Which of P, Q, G, T1 and T2 are needed: 11 electrons in 8 orbitals of the radical [N]=CN=NO with its C–N3–N4–O dihedral at 160°

The radical CH₂N₃O (SMILES [N]=CN=NO, with its heavy atoms numbered from the left), turned about its N3–N4 bond so that the dihedral C–N3–N4–O is 160° (from 175°). Bond lengths in Å: C–N3 1.39; N3–N4 1.23. We keep 11 electrons in 8 atom-centred combinations of ROHF/6-31G* orbitals of the doublet, and freeze the other 26. They are 1 = sp(C→N3), 2 = sp(N3→C), 3 = sp(O), 4 = p(O), 5 = p(N3), 6 = p(N4), 7 = sp(N3), 8 = p(N1).

H = Σ h_pq E_pq + ½ Σ (pq|rs)(E_pq E_rs − δ_qr E_ps), where E_pq = a_p†a_q + b_p†b_q, and a and b annihilate up and down electrons. Our bounds are for this finite model, defined by these rounded integrals, with h_pq = h_qp, (pq|rs) = (qp|rs) = (rs|pq) and all others zero. Repulsion integrals under 4 were replaced by their mean field. All energies are in millihartree.
h11 = −3530, h22 = −4775, h33 = −4614, h44 = −4226, h55 = −4452, h66 = −3754, h77 = −4499, h88 = −2399, h12 = −561, h13 = −3, h14 = −3, h15 = 11, h16 = −5, h17 = −130, h18 = −113, h23 = −12, h24 = 1, h25 = 1, h26 = 17, h27 = −90, h28 = 22, h34 = −1, h35 = 3, h36 = 15, h37 = 12, h38 = 3, h45 = −29, h46 = −87, h47 = 1, h48 = 2, h56 = −125, h57 = 12, h58 = 4, h67 = −5, h68 = −3, h78 = 7
(11|11) = 808, (11|22) = 554, (11|33) = 166, (11|44) = 167, (11|55) = 417, (11|66) = 261, (11|77) = 390, (11|88) = 353, (22|22) = 973, (22|33) = 220, (22|44) = 220, (22|55) = 719, (22|66) = 361, (22|77) = 646, (22|88) = 256, (33|33) = 902, (33|44) = 726, (33|55) = 235, (33|66) = 317, (33|77) = 245, (33|88) = 121, (44|44) = 787, (44|55) = 233, (44|66) = 346, (44|77) = 237, (44|88) = 123, (55|55) = 726, (55|66) = 382, (55|77) = 633, (55|88) = 227, (66|66) = 738, (66|77) = 338, (66|88) = 176, (77|77) = 747, (77|88) = 212, (88|88) = 680
(12|12) = 17, (15|15) = 5, (17|17) = 13, (18|18) = 5, (25|25) = 76, (27|27) = 52, (34|34) = 97, (56|56) = 7, (57|57) = 70
(11|12) = 30, (11|17) = −45, (11|18) = −23, (11|23) = 5, (11|25) = −6, (11|27) = 25, (11|28) = −4, (11|46) = −4, (11|57) = −5, (22|12) = 17, (22|18) = −16, (22|23) = 11, (22|25) = −5, (22|26) = 4, (22|27) = 38, (22|37) = −4, (22|45) = 6, (22|46) = −5, (22|56) = −17, (22|57) = −5, (22|58) = −4, (22|78) = 4, (33|17) = 10, (33|27) = −17, (33|45) = 5, (33|46) = −8, (33|57) = −5, (44|17) = 8, (44|27) = −17, (44|45) = 4, (44|46) = −4, (44|56) = −4, (44|57) = −4, (55|15) = 4, (55|17) = 13, (55|18) = −8, (55|23) = 7, (55|27) = 20, (55|28) = 4, (55|37) = −5, (55|45) = 6, (55|46) = −4, (55|56) = −11, (55|58) = −5, (66|25) = −5, (66|27) = −24, (66|37) = −5, (66|46) = −6, (66|56) = −12, (77|12) = −9, (77|15) = 4, (77|17) = 28, (77|18) = −8, (77|23) = 7, (77|25) = −9, (77|27) = 32, (77|28) = 4, (77|37) = −4, (77|45) = 7, (77|56) = −16, (77|57) = −5, (77|58) = −5, (77|78) = 4, (88|15) = 5, (88|16) = 4, (88|17) = −17, (88|25) = 8, (88|27) = 7, (88|28) = 10, (88|57) = 5, (88|58) = −4
(12|17) = −4, (15|25) = 5, (15|57) = 7, (25|26) = −6, (25|57) = 36, (25|67) = −6, (26|57) = −6, (27|56) = −6, (34|36) = −5, (57|67) = −6

We want the energy E of the lowest doublet to within 1. In which order should the standard conditions be added, and which make others redundant? The variational 2-RDM (two-electron reduced density matrix) lower bound, or bootstrap, is a semidefinite program. Its unknowns are the one- and two-body moments (expectation values), and it minimizes ⟨H⟩ under conditions that the true state meets. The moments that it finds, the minimizer, need not be those of any state. They can be taken real, and averaged over spin rotations. For an open shell, averaging over rotations makes the program smaller but the bound weaker. They obey the sum rules ⟨N⟩ = 11, ⟨E_pq N⟩ = 11⟨E_pq⟩ and ⟨S²⟩ = ¾. The usual conditions are ⟨O†O⟩ ≥ 0 for every O that removes two electrons (the P condition), adds two (Q) or moves one (G), and each splits into a singlet and a triplet block by the spin of O. We start with Q alone. We leave aside doublet T2, which is by far the largest block. At each step we try several further conditions, and keep the cheapest that meets the target, or else the cheapest that gains at least three quarters as much as the best.

For orbital 1, say, α1 = a1†a1, β1 = b1†b1, α1′ = 1 − α1, n1 = E11, m1 = 2 − n1, q1 = n1 − 1, S1 is its spin, and z1 and s1 project on zero and single occupation. A configuration lists the number of electrons in each orbital. The upper bound comes from a trial state, here the lowest doublet eigenvector, at −27524.352. Its main configurations, with their weights rounded down, are 11221121 34.1%, 02221121 18.3%, 11222021 9.0%, 20221121 8.4%, 11220221 5.5%, 02222021 4.1%. Numbers are computed in floating point unless they are called proved. Proved bounds are rounded outwards. Unproved energies and gains can be off by 1 in their last digit, as we round them so that they add up. Working uses the printed numbers, an expectation value given without working uses the unrounded moments, and a 0 may be a small number rounded.

Step 1. Q alone gives −28591.177, which leaves a gap of 1066.825. We show a few of the moments, rounded, in units of 10⁻³. We mostly pick ones that differ a lot from the trial state's, or that a test below depends on.
moment | meaning | trial state | minimizer
q6 | excess electrons in p(N4) | −7 | −855
s1 | sp(C→N3) singly occupied | 555 | 1509
s6 | p(N4) singly occupied | 674 | 1855
q1q6 | excess electrons in sp(C→N3) times excess electrons in p(N4) | −18 | 2123
S1·S6 | spin correlation of sp(C→N3) and p(N4) | 13 | −673
E21 | an electron from sp(C→N3) to sp(N3→C) | 951 | 1041
E81 | an electron from sp(C→N3) to p(N1) | 200 | 588
Against the trial state, the minimizer changes the terms of H that move no electrons by −688.91. Among the others, it saves most on moving an electron from sp(C→N3) to p(N1) (−153.08), then an electron from sp(C→N3) to sp(N3→C) (−55.37), then an electron from p(O) to p(N4) (−47.18).

To find the numbered tests, we scan thousands of simple inequalities at the minimizer, and pick a few that it breaks, favouring short ones with a large estimated gain.

(1) An odd number of electrons in sp(N3→C), p(N4) and p(N1) leaves a net spin. With Y = 2 q1 + q2 − q6 + q8 and T = S2 − S6 + S8, Y + 2Tz is odd, so its square is at least 1, and averaging over rotations gives 3Y² + 4T² ≥ 3.
⟨Y²⟩ = ⟨7 − 4 s1 − s2 − s6 − s8 + 4 q1q2 − 4 q1q6 + 4 q1q8 − 2 q2q6 + 2 q2q8 − 2 q6q8⟩ = 7000 − 4(1509) − 724 − 1855 − 258 + 4(−1216) − 4(2123) + 4(−751) − 2(715) + 2(133) − 2(−613) = −18171
⟨T²⟩ = ⟨¾ s2 + ¾ s6 + ¾ s8 − 2 S2·S6 + 2 S2·S8 − 2 S6·S8⟩ = ¾(724) + ¾(1855) + ¾(258) − 2(−321) + 2(−79) − 2(−84) ≈ 2780
⟨3Y² + 4T² − 3⟩ = 3(−18171) + 4(2780) − 3000 = −46393, which is impossible. The trial state gives 6391.

(2) This tests the spins and occupations of p(N4) with the G operators u = α6′ and v = β6.
⟨u†u⟩ = ⟨α6′⟩ = ⟨1 − α6⟩ = 1000 − 73 = 927
⟨v†v⟩ = ⟨β6⟩ = 73
⟨u†v⟩ = ⟨β6 − α6β6⟩ = 73 − (−855) = 928
For O = u − v, ⟨O†O⟩ = 927 + 73 − 2(928) = −856, which is impossible. The trial state gives 326.

Erdahl's T1 condition is ⟨O†O + OO†⟩ ≥ 0 for any sum O of products of three annihilators. The three-body terms cancel. T2 is like T1, but for products of a creator followed by two annihilators. Doublet or quartet limits O to that spin.
A condition's cost is its number of Lagrange multipliers: one for an equation or inequality, and r(r + 1)/2 for each spin block with r rows, which makes 6304 for P, Q and G. Its least eigenvalue is that of its matrix at the current minimizer, in the moments' units, with a row for each distinct product of operators. Its gain is the rise in the bound when we add it and solve again.
condition | cost | least eigenvalue | gain
singlet P | 666 | −1455 | 786.499
triplet P | 406 | −411 | 422.823
singlet G | 2080 | −3572 | 961.541
triplet G | 2080 | −1800 | 862.387
doublet T1 | 14196 | −1478 | 1053.424
quartet T1 | 1596 | −418 | 468.341
quartet T2 | 25200 | −1809 | 974.680
We keep singlet G, and the gap falls to 105.284.

Step 2.
moment | meaning | trial state | minimizer
q5 | excess electrons in p(N3) | 92 | 432
q1q2 | excess electrons in sp(C→N3) times excess electrons in sp(N3→C) | −421 | −382
S1·S2 | spin correlation of sp(C→N3) and sp(N3→C) | −399 | −739
S5·S6 | spin correlation of p(N3) and p(N4) | −478 | −68
E21 | an electron from sp(C→N3) to sp(N3→C) | 951 | 1152

(3) This tests the spins and occupations of sp(C→N3) and sp(N3→C) with the G operators u = α1 and v = α2′.
⟨u†u⟩ = ⟨α1⟩ = 348
⟨v†v⟩ = ⟨α2′⟩ = ⟨1 − α2⟩ = 1000 − 456 = 544
⟨u†v⟩ = ⟨α1 − α1α2⟩ = 348 − (−190) = 538
For O = u − v, ⟨O†O⟩ = 348 + 544 − 2(538) = −184, which is impossible. The trial state gives 23.9.

(4) X = q5 + q6 − m4, the electrons in p(O), p(N3) and p(N4) less 4, takes integer values, so X² ≥ X.
⟨X⟩ = ⟨q5 + q6 − m4⟩ = 432 + 110 − 81 = 461
⟨X²⟩ = ⟨2 + m4 + 2 z4 − s5 − s6 − 2 m4q5 − 2 m4q6 + 2 q5q6⟩ = 2000 + 81 + 2(0) − 555 − 764 − 2(46) − 2(65) + 2(−118) = 304
⟨½X(X − 1)⟩ = ½(304) − ½(461) = −78.5, which is impossible. The trial state gives 2.8.

condition | cost | least eigenvalue | gain
singlet P | 666 | −219 | 84.682
triplet P | 406 | −222 | 85.966
triplet G | 2080 | −573 | 99.281
doublet T1 | 14196 | −230 | 100.739
quartet T1 | 1596 | −227 | 90.630
quartet T2 | 25200 | −667 | 102.607
We keep triplet P, and the gap falls to 19.318.

Step 3.
moment | meaning | trial state | minimizer
S1·S8 | spin correlation of sp(C→N3) and p(N1) | −26 | −81
S2·S8 | spin correlation of sp(N3→C) and p(N1) | 25 | 55
S5·S6 | spin correlation of p(N3) and p(N4) | −478 | −489
E81 | an electron from sp(C→N3) to p(N1) | 200 | 223
E65m5 | an electron from p(N3) to p(N4), times holes in p(N3) | 372 | 342

(5) This tests the amplitude for moving an electron from p(N3) to p(N4) with the T2 operators u = b5†a5a6 and v = b6†a5a6, writing (u,v) for ⟨u†v + vu†⟩.
(u,u) = ⟨α5β5′α6 + α5′β5α6′⟩ = ⟨β5 − α5β5 + α5α6 − β5α6⟩ = 551 − 203 + 48 − 373 = 23
(v,v) = ⟨α5α6β6′ + α5′α6′β6⟩ = ⟨β6 + α5α6 − α5β6 − α6β6⟩ = 495 + 48 − 373 − 150 = 20
(u,v) = ⟨b6†b5 − b6†b5α5 − b6†b5α6⟩ = 432 − 261 − 212 = −41
For O = u + v, (O,O) = 23 + 20 + 2(−41) = −39, which is impossible. The trial state gives 3.8.

(6) An odd number of electrons in sp(C→N3), sp(N3→C) and p(N1) leaves a net spin. With Y = q1 + q2 + q8 and T = S1 + S2 + S8, Y + 2Tz is odd, so 3Y² + 4T² ≥ 3.
⟨Y²⟩ = ⟨3 − s1 − s2 − s8 + 2 q1q2 + 2 q1q8 + 2 q2q8⟩ = 3000 − 594 − 588 − 956 + 2(−378) + 2(−19) + 2(−19) = 30
⟨T²⟩ = ⟨¾ s1 + ¾ s2 + ¾ s8 + 2 S1·S2 + 2 S1·S8 + 2 S2·S8⟩ = ¾(594) + ¾(588) + ¾(956) + 2(−427) + 2(−81) + 2(55) = 697.5
⟨3Y² + 4T² − 3⟩ = 3(30) + 4(697.5) − 3000 = −120, which is impossible. The trial state gives 35.

condition | cost | least eigenvalue | gain
singlet P | 666 | −61 | 7.494
triplet G | 2080 | −34 | 13.397
doublet T1 | 14196 | −61 | 14.813
quartet T1 | 1596 | −7.7 | 4.664
quartet T2 | 25200 | −40 | 16.641
We keep triplet G, and the gap falls to 5.921.

Step 4. The unit is now 10⁻⁴.
moment | meaning | trial state | minimizer
S1·S2 | spin correlation of sp(C→N3) and sp(N3→C) | −3986 | −4042
S1·S8 | spin correlation of sp(C→N3) and p(N1) | −263 | −476
S5·S8 | spin correlation of p(N3) and p(N1) | 58 | 161
E81 | an electron from sp(C→N3) to p(N1) | 2004 | 2150
E81E82 | electrons from sp(C→N3) to p(N1) and from sp(N3→C) to p(N1) | 30 | 334
Against the trial state, the minimizer changes the terms of H that move no electrons by −4.92. Among the others, it saves most on moving an electron from sp(C→N3) to p(N1) (−4.65), then a pair from sp(N3→C) to p(N3) (−1.45).

(7) X = α1 + α2 + α8 − α7′ − 1 takes integer values, so X(X − 1) ≥ 0.
⟨½X(X − 1)⟩ = ⟨1 − α1 − α2 + 2 α7′ − α8 + α1α2 − α1α7′ + α1α8 − α2α7′ + α2α8 − α7′α8⟩ = 10000 − 4344 − 5814 + 2(56) − 4885 + 209 − 29 + 1903 − 39 + 2903 − 46 = −30, which is impossible. The trial state gives 12.9.

(8) This tests the amplitude for moving a pair from sp(N3→C) to p(N1) with the T1 operators u = a1b1a2, v = a1a2b2 and w = a1a8b8.
(u,u) = ⟨α1β1α2 + α1′β1′α2′⟩ = ⟨1 − α1 − β1 − α2 + α1β1 + α1α2 + β1α2⟩ = 109
(v,v) = ⟨α1α2β2 + α1′α2′β2′⟩ = ⟨1 − α1 − α2 − β2 + α1α2 + α1β2 + α2β2⟩ = 114
(w,w) = ⟨α1α8β8 + α1′α8′β8′⟩ = ⟨1 − α1 − α8 − β8 + α1α8 + α1β8 + α8β8⟩ = 115
(u,v) = ⟨b2†b1 − b2†b1α1 − b2†b1α2⟩ = −90
(u,w) = ⟨−a8†b8†b1a2⟩ = −167
(v,w) = ⟨a8†b8†b2a2⟩ = −180
For O = u + v + w, (O,O) = 109 + 114 + 115 + 2(−90) + 2(−167) + 2(−180) = −536, which is impossible. The trial state gives 39.

condition | cost | least eigenvalue | gain
singlet P | 666 | −338 | 1.336
doublet T1 | 14196 | −339 | 3.980
quartet T1 | 1596 | −47 | 0.898
quartet T2 | 25200 | −82 | 3.247
We keep doublet T1, and the gap falls to 1.941.

Step 5.
moment | meaning | trial state | minimizer
S1·S2 | spin correlation of sp(C→N3) and sp(N3→C) | −3986 | −4000
S1·S8 | spin correlation of sp(C→N3) and p(N1) | −263 | −338
S6·S8 | spin correlation of p(N4) and p(N1) | −54 | −19
E27 | an electron from sp(N3) to sp(N3→C) | −198 | −170
E81 | an electron from sp(C→N3) to p(N1) | 2004 | 2060

(9) This tests the amplitude for moving an electron from sp(N3) to sp(C→N3) with the T1 operators u = a1a2a8, v = a1a2a5 and w = a2a7a8.
(u,u) = ⟨α1α2α8 + α1′α2′α8′⟩ = ⟨1 − α1 − α2 − α8 + α1α2 + α1α8 + α2α8⟩ = 8
(v,v) = ⟨α1α2α5 + α1′α2′α5′⟩ = ⟨1 − α1 − α2 − α5 + α1α2 + α1α5 + α2α5⟩ = 123
(w,w) = ⟨α2α7α8 + α2′α7′α8′⟩ = ⟨α7′ − α2α7′ + α2α8 − α7′α8⟩ = 2894
(u,v) = ⟨−a8†a5 + a8†a5α1 + a8†a5α2⟩ = 17
(u,w) = ⟨a1†a7 − a1†a7α2 − a1†a7α8⟩ = −155
(v,w) = ⟨−a1†a5†a8a7⟩ = 22
For O = 19u − 3v + w, (O,O) = 361(8) + 9(123) + 2894 − 114(17) + 38(−155) − 6(22) = −1071, which is impossible. The trial state gives 2942.

condition | cost | least eigenvalue | gain
singlet P | 666 | 0.33 | 0.000
quartet T1 | 1596 | −6.9 | 0.103
quartet T2 | 25200 | −12 | 0.769
The last addition has cut the gain of singlet P from 1.336 to 0.000. We keep quartet T2, and the gap falls to 1.172.

We stop here, at our limit of five steps.

The bound falls short of the target.

T2′ extends T2 by letting each of its two squares add its own single annihilators, on any of the same orbitals, to O.
We are left with singlet Q, triplet Q, singlet G, triplet P, triplet G, doublet T1 and quartet T2, which cost 45034 and leave 1.172. For comparison, P, Q and G leave 4.585, and all nine blocks leave 1.149. Adding all of T2′ to those, at a cost of 164856, would leave 0.086.

For the member of the multiplet with Sz = S, which S₊ annihilates, instead of the average over rotations, P, Q and G alone would cost 18200 and leave an energy gap of 2.747.

For the conditions that we kept, the Lagrange multipliers write H as a constant plus terms with nonnegative expectation values (a sum-of-squares certificate, too long to print). Rounding them and the trial state, checking in exact arithmetic and rounding the result outwards proves −27525.525 ≤ E ≤ −27524.352.
Evaluating the certificate in the trial state shows where the remaining gap is, rounded so as to add up: 0.080 in singlet Q, 0.005 in triplet Q, 0.240 in singlet G, 0.022 in triplet G, 0.398 in doublet T1 and 0.427 in quartet T2. The other condition has under 0.001.